Weighted cluster bounds for the t–J model on the two-leg ladder with flux π at n = 1/2

Spin-½ electrons move on an infinite one-dimensional lattice with sites A and B in each cell, and the operators c are projected so that no site is doubly occupied. Each cell's bonds, with the far end's cell offset in brackets, are of two types:
  α: A–A(1), with t = 1; B–B(1), with t = −1
  β (rungs): A–B, with t = 1
Each site has three bonds.

  H = Σ_bonds [−t T_ij + J(S_i·S_j − (1/4) n_i n_j)],

with T_ij = Σ_σ (c†_iσ c_jσ + h.c.), n_i = n_i↑ + n_i↓ and S_i the spin at i. Here J = 0.2. There are n = 1/2 electrons per site, or 1 per cell, and e is the ground-state energy per site. How well do clusters of 2 to 10 sites bound e from below?

Bounds are rounded outwards (lower ones down, upper ones up), and a tiny safety margin can shift even round values. Unless stated otherwise, gaps and percentages come from the printed numbers.

Single bonds. First write H as a sum of two-site operators h.
  α, 2 per cell: h = −T_12 + 0.2 S_1·S_2 − 0.05 n_1 n_2. With N = 0 to 2 electrons the lowest levels are 0, −1 and −0.2.
  β, 1 per cell: the same h as α.
The minima add, so e ≥ [2 × (−1) − 1]/2 = −1.5000.

Upper bounds come from trial states. Uncorrelated sites, filled at random, have energy −0.01875. A Fermi sea with one fixed spin direction on each site (a net spin of 0.25 per site) gives e ≤ −0.83880. Matrix-product states of bond dimension 16 and 40 give e ≤ −0.83879 and −0.83880, the last with Sᶻ = 1/2 per cell. A gap is the distance from a lower bound to −0.83880, relative to the energy −0.01875 + 0.83880 = 0.82005 gained over the uncorrelated sites.

Anderson's clusters. Averaging a ground state over the lattice's symmetries keeps its energy and gives equivalent terms equal means. All sites are equivalent. Symmetries may change signs of c, so within a type a hopping on a bond of opposite t counts with a minus sign. So if a cluster operator h has the same total coefficient, for each type of term, as one cell of H − μ Σ n_i, then 2e − μ = ⟨h⟩, which is at least the lowest level λ of h over all sectors of particle number and Sᶻ. Each bound has its own best μ, and a cluster's means refer to a mixture of the lowest states of h with the right density. The table gives the lower bound on e when each total is shared equally, and when the shares are optimized. Sites are named by position, so B1 is site B of cell 1.
row | sites | shape | bonds | largest sector | equal weights | optimized | gap | seconds
(a) | A0 B0 A1 | path | 1α 1β | 6 | −1.14926 | −1.14864 | 38% | <0.1
(b) | A0 B0 A1 B1 | 4-ring | 2α 2β | 12 | −1.11804 | −1.11804 | 34% | <0.1
(c) | A0 A1 B1 A2 | star | 2α 1β | 12 | −1.05125 | −1.05001 | 26% | <0.1
(d) | A0 B0 A1 B1 A2 | 4-ring, one dangling site | 3α 2β | 30 | −0.97383 | −0.90191 | 7.7% | 0.1
(e) | A0 B0 A1 B1 A2 B2 | two 4-rings | 4α 3β | 90 | −0.94841 | −0.88285 | 5.4% | 0.1
(f) | A0 B0 A1 B1 A2 B2 A3 | two 4-rings, one dangling site | 5α 3β | 210 | −0.91298 | −0.87321 | 4.2% | 0.5
(g) | A0 B0 A1 B1 A2 B2 A3 B3 | three 4-rings | 6α 4β | 560 | −0.91842 | −0.86803 | 3.6% | 0.6
(h) | A0 B0 A1 B1 A2 B2 A3 B3 A4 | three 4-rings, one dangling site | 7α 4β | 1680 | −0.89314 | −0.85279 | 1.7% | 5
(i) | A0 B0 A1 B1 A2 B2 A3 B3 A4 B4 | four 4-rings | 8α 5β | 4200 | −0.89713 | −0.84659 | 0.95% | 7
With equal weights (g) and (i) each lose to some smaller cluster. Optimized, (e) with 6 sites beats every equal-weight row. At equal size, optimized (c) beats (b) despite having fewer bonds.

Number the sites as listed, from 1. Row (a) has bonds α 13, β 12. Its optimized weights, at μ = −0.3, round to
  h = −2 T_13 − T_12 + 0.4 S_1·S_3 + 0.2 S_1·S_2 − 0.1 n_1 n_3 − 0.05 n_1 n_2 + 0.3 n_1 + 0.1 n_2 + 0.2 n_3.
With 0, 1, 2, … electrons the lowest levels are about 0.00, −1.997, −1.997, 0.13. The proved minimum gives e ≥ [−1.99727 − 0.3]/2 ≥ −1.14864.

Row (d) has bonds α 13 24 35, β 12 34. Its optimized weights, at μ = −0.38, round to
  h = −0.87 T_13 + 0.29 T_24 − 0.84 T_35 − 0.26 T_12 − 0.74 T_34 + 0.29 S_1·S_3 + 0.47 S_2·S_4 − 0.36 S_3·S_5 + 0.33 S_1·S_2 − 0.13 S_3·S_4 + 0.19 n_1 n_3 − 0.31 n_2 n_4 + 0.02 n_3 n_5 − 0.31 n_1 n_2 + 0.26 n_3 n_4 + 0.24 n_1 + 0.49 n_2 − 0.12 n_3 + 0.23 n_4 − 0.08 n_5.
The levels are about 0.00, −1.428, −1.430, −1.424, −1.416, −0.02. The proved minimum gives e ≥ [−1.43019 − 0.38]/2 ≥ −0.90510. A separate certificate, not shown, has less rounded coefficients, and its own minimum over all particle numbers gives −0.90191.

Row (e) has bonds α 13 24 35 46, β 12 34 56. Its optimized weights, at μ = −0.26, round to
  h = −(T_13 + T_35)/2 + (T_24 + T_46)/2 − 0.19(T_12 + T_56)/2 − 0.81 T_34 + 0.2(S_1·S_3 + S_3·S_5)/2 + 0.2(S_2·S_4 + S_4·S_6)/2 + 0.18(S_1·S_2 + S_5·S_6)/2 + 0.02 S_3·S_4 − 0.05(n_1 n_3 + n_3 n_5)/2 − 0.05(n_2 n_4 + n_4 n_6)/2 − 0.16(n_1 n_2 + n_5 n_6)/2 + 0.11 n_3 n_4 + 0.21(n_1 + n_5)/2 + 0.21(n_2 + n_6)/2 + 0.05 n_3 + 0.05 n_4.
The levels are about 0.00, −1.13, −1.509, −1.506, −1.503, −1.07, 0.09. The proved minimum gives e ≥ [−1.50903 − 0.26]/2 ≥ −0.88452. A separate certificate with less rounded coefficients gives −0.88285.

Row (g) has bonds α 13 24 35 46 57 68, β 12 34 56 78. In its certificate, at μ = −0.12, h is the sum over rows of the coefficient times the average of the operators.
operators | equal share | mean at equal shares (uncertified) | optimized coefficient, rounded
T_ij on α bonds, total −2:
  T_13, T_57 | 1/3 | 0.69 | −0.5
  −T_24, −T_68 | 1/3 | 0.69 | −0.5
  T_35 | 1/6 | 0.48 | −0.5
  −T_46 | 1/6 | 0.48 | −0.5
T_ij on β bonds, total −1:
  T_12, T_78 | 1/2 | 0.67 | −0.1
  T_34, T_56 | 1/2 | 0.52 | −0.9
S_i·S_j on α bonds, total 0.4:
  S_1·S_3, S_5·S_7 | 1/3 | 0.03 | 0.1
  S_2·S_4, S_6·S_8 | 1/3 | 0.03 | 0.1
  S_3·S_5 | 1/6 | 0.05 | 0.1
  S_4·S_6 | 1/6 | 0.05 | 0.1
n_i n_j on α bonds, total −0.1:
  n_1 n_3, n_5 n_7 | 1/3 | 0.13 | −0.02
  n_2 n_4, n_6 n_8 | 1/3 | 0.13 | −0.01
  n_3 n_5 | 1/6 | 0.19 | −0.03
  n_4 n_6 | 1/6 | 0.19 | −0.04
S_i·S_j on β bonds, total 0.2:
  S_1·S_2, S_7·S_8 | 1/2 | 0.03 | 0.19
  S_3·S_4, S_5·S_6 | 1/2 | 0.05 | 0.01
n_i n_j on β bonds, total −0.05:
  n_1 n_2, n_7 n_8 | 1/2 | 0.14 | −0.17
  n_3 n_4, n_5 n_6 | 1/2 | 0.18 | 0.12
n_i, total 0.24:
  n_1, n_7 | 1/4 | 0.50 | 0.08
  n_2, n_8 | 1/4 | 0.50 | 0.08
  n_3, n_5 | 1/4 | 0.50 | 0.04
  n_4, n_6 | 1/4 | 0.50 | 0.04
The levels are about 0.00, −0.73, −1.45, −1.53, −1.616, −1.610, −1.608, −1.10, −0.21. The proved minimum gives e ≥ [−1.61632 − 0.12]/2 = −0.86816. A separate certificate with less rounded coefficients gives −0.86803. Equal weights let ⟨−T_24⟩ exceed ⟨−T_46⟩ by 0.21, and the optimum brings both to about 0.58.

Reweighting (g) gains 0.05039, or 63% of its gap at equal weights. By the unrounded bounds of separate runs, reweighting only T_ij gives 98% of that gain, only n_i n_j gives 11%, only S_i·S_j gives 5% and only n_i gives under 1%. Reweighting all but T_ij gives 59%, all but n_i n_j gives 99%, all but S_i·S_j gives 99% and all but n_i gives over 99%.

The gap 0.02923 of (g) splits among the terms of H by the difference of their uncertified means (each T as on the first bond of its type):
term | coefficient per site | mean in the bound | in the best trial state | part of the gap
T_ij on α bonds | −1 | 0.5809 | 0.5175 | 0.0634
T_ij on β bonds | −0.5 | 0.5602 | 0.6426 | −0.0412
S_i·S_j on α bonds | 0.2 | 0.0118 | 0.0458 | 0.0068
n_i n_j on α bonds | −0.05 | 0.1663 | 0.1831 | −0.0008
S_i·S_j on β bonds | 0.1 | 0.0320 | 0.0367 | 0.0005
n_i n_j on β bonds | −0.025 | 0.1711 | 0.1468 | 0.0006
These approximate parts add up to 0.0293.

Result: −0.84659 ≤ e ≤ −0.83880, a gap of 0.95%. The lower bound comes from row (i), by a separate certificate that is not shown.